Closed-form bounds for a 12-site piece of the square lattice in the Hubbard model

The sites, with one orbital each, lie on a square grid:

     1   2
 3   4   5
     6   7   8   9
    10  11  12

The 15 nearest-neighbour bonds are 1–2, 3–4–5, 6–7–8–9, 10–11–12, 1–4, 2–5, 4–6, 5–7, 6–10, 7–11 and 8–12. The Hamiltonian is H = −t Σ hᵢⱼ + U Σ nᵢ↑nᵢ↓, where hᵢⱼ = Σσ (c†ᵢσ cⱼσ + h.c.) hops along a bond. Here t = 1 and U = 8, so energies are in units of t.

We bracket E₀, the lowest energy of this finite lattice model with 12 electrons, from the bond graph and its spectrum. Working figures are rounded, while bounds come from interval arithmetic.

Bounds are rounded outwards (lower ones down, upper ones up), and working figures to the nearest. Gaps and percentages come from the printed bounds.

The graph is bipartite, with the six sites 1, 3, 5, 6, 8 and 11 on one sublattice and six on the other, so by Lieb's theorem the ground state has spin 0. Its adjacency matrix A has no zero eigenvalues, and the eigenvalues are ±x, where y = x² solves y⁶ − 15y⁵ + 69y⁴ − 117y³ + 76y² − 18y + 1 = 0. So x = 2.8593, 2.0297, 1.2752, 0.7958, 0.6054 and 0.2805. Dropping the repulsion gives E₀ ≥ −2Σx ≥ −15.692.

At half filling the repulsion equals 4Σ(nᵢ − 1)². Shared equally among each site's bonds, it leaves 15 dimers, whose lowest states are singlets at w/2 − √(w²/4 + 4), with w the mean of 8/degree over the two ends.

degrees | bonds | w | energy ≥
1 and 3 | 1 | 16/3 | −0.6667
1 and 4 | 1 | 5 | −0.7016
2 and 2 | 1 | 4 | −0.8285
2 and 3 | 5 | 10/3 | −0.9368
2 and 4 | 1 | 3 | −1.0000
3 and 4 | 6 | 7/3 | −1.1488

These add up to −14.7736. Give each site all of its repulsion and half of each hop. Its d neighbours act as one orbital with hopping √d/2, so that star's lowest energy is 2 − √(4 + d). With two of degree 1, four of degree 2, four of degree 3 and two of degree 4, E₀ ≥ −2×0.2361 − 4×0.4495 − 4×0.6458 − 2×0.8285 = −6.5104.

Langer and Mattis's bound splits H − 24 by spin, into two copies of Tσ + 2Σsᵢ(nᵢσ − ½), where Tσ is one spin's hopping and sᵢ = 2nᵢ,−σ − 1 = ±1 is conserved. With s the diagonal matrix of those signs, each is at least −½tr√(A² + 4 − 2(As + sA)). Changing sign on one sublattice reverses only the last term, so by concavity it can be dropped:
E₀ ≥ 24 − tr√(A² + 4) ≈ 24 − 2(3.4894 + 2.8495 + 2.3719 + 2.1525 + 2.0896 + 2.0196) = −5.9450, and the certified bound is E₀ ≥ −5.946.

For upper bounds, let the two spins fill the negative levels of −A with opposite staggered potentials ±Δ. At Δ = 3.7, with ω = √(x² + Δ²), each eigenvalue ±x contributes −x²/ω to the hopping energy and Δ/ω to the total staggered moment.

x | eigenvalues | ω | x²/ω | Δ/ω
2.8593 | 2 | 4.6761 | 1.7484 | 0.7913
2.0297 | 2 | 4.2202 | 0.9762 | 0.8767
1.2752 | 2 | 3.9136 | 0.4155 | 0.9454
0.7958 | 2 | 3.7846 | 0.1673 | 0.9776
0.6054 | 2 | 3.7492 | 0.0978 | 0.9869
0.2805 | 2 | 3.7106 | 0.0212 | 0.9971

The hopping energy is −6.8528, and the moment per site is m = 0.92917. Each site's double occupancy is (1 − mᵢ²)/4, and uneven moments only lower the total, so this spin-density wave's repulsion is at most 24(1 − m²) ≈ 3.2794, and E₀ ≤ −3.573. A self-consistent unrestricted determinant reaches −3.589, with |n↑ − n↓| = 0.97 (3, 9), 0.94 (1, 2, 10, 12), 0.92 (5, 6, 11), 0.91 (8) and 0.89 (4, 7) on the sites in brackets.

A product of singlets puts the two-electron ground state on 1–2, 3–4, 5–7, 6–10, 8–9 and 11–12 (4 − √20 = −0.4721 each). The other nine bonds average to zero, so E₀ ≤ −2.832.

With the unrestricted determinant, −5.946 ≤ E₀ ≤ −3.589, a gap of 66% of that state's binding energy from separate sites. Redoing the closed-form constructions at other U, with Δ retuned (to 0, the free determinant, for U ≤ 1), gives:

U | E₀ ≥ | ≤ spin-density wave | ≤ product of singlets | gap to the best of these
0.5 | −14.316 | −14.191 | −10.593 | 0.88%
1 | −13.160 | −12.691 | −9.369 | 3.7%
2 | −11.323 | −9.834 | −7.416 | 15%
4 | −8.796 | −6.381 | −4.970 | 38%
16 | −3.469 | −1.851 | −1.477 | 87%